A one-dimensional complex A₂B with contact forces

The real line holds two bosons A of mass 2 and charge −1 and one particle B of mass 3 and charge 3. H = Σpᵢ²/2mᵢ + Σgᵢⱼδ(xᵢ − xⱼ) over three pairs (ħ = 1), with the charges' products g(AA) = 1 and g(AB) = −3. Is A₂B stable, and where is the bottom E of its spectrum?

Decimal bounds, including those on the margin of stability, are rounded outwards (lower ones down, upper ones up). Percentages come from the printed bounds.

A pair of reduced mass μ has the cusp exp(−κ|x|), with κ = −μg: κ(AA) = −1 × 1 = −1 and κ(AB) = 3 × 6/5 = 18/5. So AB is bound at −½ × 18/5 × 3 = −27/5.

Hall–Post: the internal kinetic energy is the sum of the pairs' relative ones with weights (mᵢ + mⱼ)/7, and each weight divides that pair's energy. Dropping the AA repulsion leaves E ≥ −2 × (27/5)/(5/7) = −378/25 = −15.1200.

Barta: E is at least the least Hψ/ψ of any positive ψ. The product ψ of the three cusps cancels every δ, and decays in each gap at the rate a = Σκ of the pairs spanning it. With vᵢ = −∂ᵢ ln ψ/mᵢ, the two orderings up to reflection have
ordering | a | v | Hψ/ψ = −Σ½mv² | probability
AAB | 13/5, 36/5 | −13/10, −23/10, 12/5 | −169/100 − 529/100 − 216/25 = −781/50 | 13/31
ABA | 13/5, 13/5 | −13/10, 0, 13/10 | −169/100 − 169/100 = −169/50 | 18/31
The least value, in AAB, proves E ≥ −781/50 = −15.6200. The probabilities go as 1/Πa, halved for ABA with no separate mirror image, and averaging gives E ≤ −2639/310 ≤ −8.5129.

The v need not be a gradient. Squaring ∂ᵢ + mᵢvᵢ proves E ≥ −max Σ½mv² whenever the separation speeds of two neighbours, before and after their exchange, add up to at least −2g: −2 for AA and 6 for AB. The optimum rounds to this, with v reversed and negated in mirror images.
ordering | v | Σ½mv²
AAB | −0.91, −1.91, 1.88 | 9.7778
ABA | −2.21, 0, 2.21 | 9.7682
In AAB, for instance, AA has 2 × (−1) = −2 and AB has 3.79 + 2.21 = 6 with ABA. Hence E ≥ −9.7778.

For an upper bound, let the rate in a gap depend freely on the two groups that it separates: a = 3.3 for A–AB and 6.6 for B–A₂.
ordering | probability | v | Σ½mv² | contacts Σga
AAB | 0.5000 | −1.65, −1.65, 2.2 | 12.71 | 3.3 − 19.8 = −16.5
ABA | 0.5000 | −1.65, 0, 1.65 | 5.445 | −9.9 − 9.9 = −19.8
The unrounded entries give E ≤ −9.0750, and sums of 3, 8 and 24 such functions, with identical particles told apart and then symmetrized, give −9.2454, −9.2835 and −9.2915 (0.62 s).

Against E ≤ −9.2915, relative gaps are 63% for Hall–Post, 68% for Barta and 5.2% for the unrounded v, whose bound is −9.7741 (8 ms). Dropping the AA repulsion lowers that to −11.271. Uncertified, the optimum's multipliers (and the trial state) give probability 0.611 (0.538) to AAB and 0.389 (0.462) to ABA, while ⟨δ⟩ is 1.11 (1.52) for AA and 3.44 (3.35) for AB.

Thresholds are −27/5 for A + AB and 0 for B + A₂. So A₂B is stable, by at least 3.8915 and at most 4.3741, against A + AB.